Casimir bounds for spins 2 on a centred wheel with 9 spokes

All 10 sites have spin s = 2. H = Σ J Sᵢ·Sⱼ over 18 bonds:
J = 2 on 1–10, 2–10, 3–10, 4–10, 5–10, 6–10, 7–10, 8–10, 9–10
J = 1 on 1–2, 1–9, 2–3, 3–4, 4–5, 5–6, 6–7, 7–8, 8–9
Bound E₀, the lowest of its 9,765,625 energies, by splitting H into solvable pieces.

Bounds are rounded outwards (lower ones down, upper ones up). Gaps, the slack and its shares come from the printed numbers.

If H is a sum of pieces, E₀ is at least the sum of their lowest eigenvalues. S(A) sums the spins on the sites A, so S(A)² = Σ s(s+1) + 2Σ Sᵢ·Sⱼ. Two such spins of sizes a and b, coupled to c (written a ⊗ b → c), have S(A)·S(B) = [c(c+1) − a(a+1) − b(b+1)]/2. Images are under the 18 symmetries generated by (2 9)(3 8)(4 7)(5 6) and (1 2 3 4 5 6 7 8 9).

Minimizing each bond, E₀ ≥ −9×2×(2 + 1) − 9×2×2×(2 + 1) = −162. That would need S₁₀·S(1…9) = −9×6 = −54, below its minimum −38.

A star is a site with some of its neighbours. A linear program shares the couplings among stars:
  1.5 S₁₀·S(1…9) ≥ −1.5×2×(18 + 1) = −57
  0.5 S₁·S(2,9,10) ≥ −0.5×2×(6 + 1) = −7 [9 images]
Pairs in several pieces get their full J: 2×0.5 = 1 on 1–2; 1.5 + 0.5 = 2 on 1–10 (and pairs equivalent by symmetry). So E₀ ≥ −57 − 9×7 = −120. No weights do better: ⟨Sᵢ·Sⱼ⟩ = −44/9 on 1–2, 1–9, 2–3, 3–4, 4–5, 5–6, 6–7, 7–8, 8–9; −38/9 on 1–10, 2–10, 3–10, 4–10, 5–10, 6–10, 7–10, 8–10, 9–10 obeys all such inequalities at this energy. But it makes S(1,2,10)² = 18 + 2×(−44/9 − 2×38/9) = −26/3, below its minimum 0.

Adding triangles:
  0.5 S(1,2,10)² ≥ 0 [9 images]
Pairs in several pieces get their full J: 2×1 = 2 on 1–10 (and pairs equivalent by symmetry). Subtract the squares' s(s+1) terms, 13.5×6 = 81. So E₀ ≥ −81. Bicliques such as S(1,3)·S(2,10) gain nothing.

S(A)², S(B)² and S(A)·S(B) commute, so mixed pieces are solvable too, bonded or not:
  2 S₁₀·S(1…9) + 0.23 S(1…9)² is least at 2 ⊗ 8 → 6: 2×(−18) + 0.23×72 = −19.44
  −0.11 S(1,2,3)·S(5,6,7,8) + 0.06 S(1,2,3)² + 0.04 S(5,6,7,8)² is least at 0 ⊗ 0 → 0: −0.11×0 + 0.06×0 + 0.04×0 = 0 [9 images]
  −0.05 S(1,5)·S(3,7,8) + 0.02 S(1,5)² + 0.02 S(3,7,8)² is least at 4 ⊗ 5 → 9: −0.05×20 + 0.02×20 + 0.02×30 = 0 [9 images]
  −0.16 S₁·S(3,8) + 0.04 S(3,8)² is least at 2 ⊗ 4 → 6: −0.16×8 + 0.04×20 = −0.48 [9 images]
  0.02 S₁·S₂ ≥ −0.02×2×(2 + 1) = −0.12; likewise S₁·S₉, S₂·S₃, S₃·S₄, S₄·S₅, S₅·S₆, S₆·S₇, S₇·S₈ and S₈·S₉
Pairs in several pieces get their full J: 0.46 + 2×0.12 + 3×0.08 + 0.04 + 0.02 = 1 on 1–2; 0.46 + 0.12 + 2×0.08 − 4×0.05 − 2×0.11 − 2×0.16 = 0 on 1–3; 0.46 + 0.08 − 2×0.05 − 4×0.11 = 0 on 1–4; 0.46 + 0.08 + 3×0.04 − 6×0.11 = 0 on 1–5 (and pairs equivalent by symmetry). Subtract the squares' s(s+1) terms, 6.75×6 = 40.5. So E₀ ≥ −19.44 − 9×0.48 − 9×0.12 − 40.5 = −65.34.

Any state's mean energy bounds E₀ from above. A collinear state with 2, 3, 5, 7, 9 down frustrates 1–10, 2–3, 4–10, 6–10, 8–10 and gives −5×8 − 8×4 + 4 + 4×8 = −36. In a coupled state Sᵢ acts as gᵢS(A) (projection theorem), with g = 1 at first. Joining A to B adds the energy K times the product S(A)·S(B), where K = Σ J gᵢgⱼ over the bonds between them:
  Align S(1,3,6,8) to 8: g = 1/4.
  Align S(2,4,7,9) to 8: g = 1/4.
  S(1,3,6,8) with S(2,4,7,9), 8 ⊗ 8 → 8: product (72 − 72 − 72)/2 = −36, K = 7×1×(1/4)×(1/4) = 0.4375, energy −15.75; g scales by 1/2 and 1/2.
  S(1,2,3,4,6,7,8,9) with S₅, 8 ⊗ 2 → 10: product (110 − 72 − 6)/2 = 16, K = 2×1×(1/8) = 0.25, energy 4; g scales by (72 + 16)/110 = 4/5 and 1/5.
  S(1…9) with S₁₀, 10 ⊗ 2 → 8: product (72 − 110 − 6)/2 = −22, K = 8×2×(1/10) + 2×(1/5) = 2, energy −44.
So E₀ ≤ −15.75 + 4 − 44 = −55.75, with S = 8.

method | certified E₀ | relative gap to −60.094
18 bonds | ≥ −162.000 | 170%
+ 538 stars | ≥ −120.000 | 99.7%
+ 9 triangles | ≥ −81.000 | 35%
+ 9 bicliques | ≥ −81.000 | 35%
37 pieces as above | ≥ −65.340 | 8.7%
best mixed pieces found (0.1 s) | ≥ −64.488 | 7.3%
SDP, ⟨O†O⟩ ≥ 0 for O linear in the spins (5 moments, <0.1 s) | ≥ −78.583 | 31%
SDP, O quadratic (80 moments, <0.1 s) | ≥ −61.819 | 2.9%
collinear | ≤ −36.000 | 40%
coupled | ≤ −55.750 | 7.2%
matrix-product state (80 multiplets kept, S = 6, 6 s) | ≤ −60.094 | 0

Uncertified ⟨Sᵢ·Sⱼ⟩, averaged over images, in the matrix-product state (coupled state in brackets): −2.68 (−1.31) on 1–2, −2.00 (−2.44) on 1–10. The last split's slack, −60.094 + 65.34 = 5.246, divides among its pieces by how far their means in that state (from unrounded correlations) exceed their minima:
piece | mean | minimum | share with images
−0.11 S(1,2,3)·S(5,6,7,8) + 0.06 S(1,2,3)² + 0.04 S(5,6,7,8)² | 0.342 | 0 | 59%
−0.05 S(1,5)·S(3,7,8) + 0.02 S(1,5)² + 0.02 S(3,7,8)² | 0.093 | 0 | 16%
−0.16 S₁·S(3,8) + 0.04 S(3,8)² | −0.399 | −0.48 | 14%
0.02 S₁·S₂ | −0.054 | −0.12 | 11%
2 S₁₀·S(1…9) + 0.23 S(1…9)² | −19.437 | −19.44 | <0.5%